Ground-state bootstrap of a tetrahedron of double wells

On the whole of ℝ⁴, with ħ = 1, H = ½(p_x² + p_y² + p_z² + p_w²) + V and
  V = −0.5(x² + y² + z² + w²) + 0.25(x⁴ + y⁴ + z⁴ + w⁴) + (x − y)² + 0.5(x²w² + x²z² + y²w² + y²z² + z²w²).
Bound the ground energy E₀ on both sides.

Bounds, including derived ones, are rounded outwards (lower ones down, upper ones up). Widths, growth factors and percentages come from the printed numbers, and keep two significant digits.

Expanded, V = 0.25x⁴ + 0.5x²z² + 0.5x²w² + 0.25y⁴ + 0.5y²z² + 0.5y²w² + 0.25z⁴ + 0.5z²w² + 0.25w⁴ + 0.5x² − 2xy + 0.5y² − 0.5z² − 0.5w². The ground state is invariant under w → −w, z → −z, (x, y) → (−x, −y), (z, w) → (w, z) and (x, y) → (y, x). The partial derivatives of V are
  V_x = x³ + xz² + xw² + x − 2y
  V_y = y³ + yz² + yw² − 2x + y
  V_z = x²z + y²z + z³ + zw² − z
  V_w = x²w + y²w + z²w + w³ − w
Stationarity, ⟨[H, O]⟩ = 0, gives
  O = xp_x: ⟨p_x²⟩ = ⟨x⁴⟩ + ⟨x²z²⟩ + ⟨x²w²⟩ + ⟨x²⟩ − 2⟨xy⟩
  O = zp_z: ⟨p_z²⟩ = ⟨x²z²⟩ + ⟨y²z²⟩ + ⟨z⁴⟩ + ⟨z²w²⟩ − ⟨z²⟩
So E₀ = ⟨ε⟩, with ε = 0.75x⁴ + 1.5x²z² + 1.5x²w² + 0.75y⁴ + 1.5y²z² + 1.5y²w² + 0.75z⁴ + 1.5z²w² + 0.75w⁴ + x² − 4xy + y² − z² − w².

Every state has ⟨O†O⟩ ≥ 0, and the ground state also has ⟨O†[H, O]⟩ ≥ 0, as O cannot lower its energy. For O = ∂_x + W, with a polynomial W, these are ⟨P⟩ ≥ 0 and ⟨N⟩ ≥ 0, where
  P = xV_x + W² − W_x, N = ½V_xx − 2WV_x + 0.5|∇W|², and likewise in the other variables.

From below:
  O = ∂_x + 1.3x − 0.7y: P₁ = x⁴ + x²z² + x²w² + 2.69x² − 3.82xy + 0.49y² − 1.3
  O = ∂_y − 0.7x + 1.3y: P₂ = y⁴ + y²z² + y²w² + 0.49x² − 3.82xy + 2.69y² − 1.3
  O = ∂_z + 0.9z: P₃ = x²z² + y²z² + z⁴ + z²w² − 0.19z² − 0.9
  O = ∂_w + 0.9w: P₄ = x²w² + y²w² + z²w² + w⁴ − 0.19w² − 0.9
  ε − 0.5P₁ − 0.5P₂ − 0.5P₃ − 0.5P₄ = 0.25x⁴ + 0.5x²z² + 0.5x²w² + 0.25y⁴ + 0.5y²z² + 0.5y²w² + 0.25z⁴ + 0.5z²w² + 0.25w⁴ − 0.59x² − 0.18xy − 0.59y² − 0.905z² − 0.905w² + 2.2
This equals 1.26 + Σ vᵀGv, where the positive pivots of G's Gaussian elimination show that it is a sum of squares:
  v = (z² + w², y², xy, x², 1), G = [0.25, 0.14, 0.055, 0.14, −0.4525; 0.14, 0.25, 0, −0.033, −0.295; 0.055, 0, 0.066, 0, −0.09; 0.14, −0.033, 0, 0.25, −0.295; −0.4525, −0.295, −0.09, −0.295, 0.94], pivots ≈ 0.25, 0.17, 0.048, 0.046, 0.015
  v = (yz, xz), G = [0.22, −0.055; −0.055, 0.22], pivots ≈ 0.22, 0.21
  v = (yw, xw), G = [0.22, −0.055; −0.055, 0.22], pivots ≈ 0.22, 0.21
Hence E₀ ≥ 1.26.

From above:
  O = ∂_x + 2.2x − 0.1y: N₅ = −4.4x⁴ + 0.2x³y − 4.4x²z² − 4.4x²w² + 0.2xyz² + 0.2xyw² − 2.9x² + 9xy − 0.4y² + 0.5z² + 0.5w² + 2.925
  O = ∂_y − 0.1x + 2.2y: N₆ = 0.2xy³ + 0.2xyz² + 0.2xyw² − 4.4y⁴ − 4.4y²z² − 4.4y²w² − 0.4x² + 9xy − 2.9y² + 0.5z² + 0.5w² + 2.925
  O = ∂_z + 1.7z: N₇ = −3.4x²z² − 3.4y²z² − 3.4z⁴ − 3.4z²w² + 0.5x² + 0.5y² + 4.9z² + 0.5w² + 0.945
  O = ∂_w + 1.7w: N₈ = −3.4x²w² − 3.4y²w² − 3.4z²w² − 3.4w⁴ + 0.5x² + 0.5y² + 0.5z² + 4.9w² + 0.945
  −ε − 0.22N₅ − 0.22N₆ − 0.26N₇ − 0.26N₈ = 0.218x⁴ − 0.044x³y + 0.352x²z² + 0.352x²w² − 0.044xy³ − 0.088xyz² − 0.088xyw² + 0.218y⁴ + 0.352y²z² + 0.352y²w² + 0.134z⁴ + 0.268z²w² + 0.134w⁴ − 0.534x² + 0.04xy − 0.534y² − 0.624z² − 0.624w² − 1.7784
This equals −2.56 + Σ vᵀGv:
  v = (z² + w², y², xy, x², 1), G = [0.134, 0.11, −0.006, 0.11, −0.312; 0.11, 0.218, −0.022, −0.016, −0.267; −0.006, −0.022, 0.032, −0.022, 0.02; 0.11, −0.016, −0.022, 0.218, −0.267; −0.312, −0.267, 0.02, −0.267, 0.7816], pivots ≈ 0.13, 0.13, 0.029, 0.0060, 0.015
  v = (yz, xz), G = [0.132, −0.038; −0.038, 0.132], pivots ≈ 0.13, 0.12
  v = (yw, xw), G = [0.132, −0.038; −0.038, 0.132], pivots ≈ 0.13, 0.12
Hence E₀ ≤ 2.56.

Give weight 1 to x, y, z and w and weight 2 to each momentum. Both conditions, for all O up to a total weight, and stationarity, for products of two such O, form a semidefinite program in the moments. Its least and greatest ⟨H⟩ bound E₀, and its duals are checked exactly. The width between the bounds is relative to the zero-point energy, E₀ − min V ≈ 2.38.

constraints | free moments | lower | upper | width | seconds
⟨V⟩ with position moments only | 10 | −0.5001 | none | — | 0.06
weight 2, without ⟨O†[H, O]⟩ ≥ 0 | 10 | 1.38 | none | — | 0.08
weight 2 (19 operators) | 10 | 1.38 | 2.47 | 0.46 | 0.1
weight 3 (55 operators) | 27 | 1.8744 | 1.963 | 0.037 | 0.5
weight 4 (140 operators) | 60 | 1.879779 | 1.8809 | 4.7×10⁻⁴ | 1
weight 5 (316 operators) | 127 | 1.87982227 | 1.8798250 | 1.1×10⁻⁶ | 10
weight 6 (660 operators) | 245 | 1.87982236 | 1.87982239 | 1.3×10⁻⁸ | 140

Trial states give E₀ ≤ 2.03 (Hartree product) and E₀ ≤ 1.87982241 (15 oscillator states a variable). The bootstrap's upper bound passes the first at weight 3.

With constraints left out at weight 4, each bound's distance from the opposite end of the best interval, [1.87982236, 1.87982239], grows by the factor in brackets:

restriction | lower | upper
no product of two momenta | 1.87953 (×6.7) | 1.8815 (×1.6)
no O above weight 2 mixes variables | 1.71 (×3900) | 2.18 (×280)
no O above weight 2 mixes three variables | 1.879745 (×1.8) | 1.8823 (×2.3)
⟨O†O⟩ only without momenta | 1.812 (×1600) | 1.926 (×43)
no O of weight 4 acts on z or w | 1.8764 (×79) | 1.949 (×64)

The same constraints bound other means. The further columns are uncertified.

mean of | certified at weight 4 | a loose optimum at weight 2, without ⟨O†[H, O]⟩ ≥ 0 | Hartree product state
x² | [0.3866, 0.3881] | 0.56 | 0.30
z² | [0.4411, 0.4424] | 0.54 | 0.45
xy | [0.1612, 0.1627] | 0.32 | 0 within 10⁻⁴
z²w² | [0.1784, 0.1795] | 0.25 | 0.20
y²w² | [0.15522, 0.15592] | 0 within 10⁻⁴ | 0.14
x⁴ | [0.4185, 0.4207] | 0.74 | 0.26
p_x² | [0.79403, 0.79453] | 0.66 | 0.83

The covariance of x and y is in [0.1612, 0.1627], so they are correlated. The variance of x is at least 0.386, so the dipole sum rule makes its polarizability at least 4 × 0.386² ≥ 0.595. A Gaussian with variances 0.3, 0.3, 0.43 and 0.43 gives E₀ ≤ 2.048, above the best upper bound by 7.1% of the zero-point energy.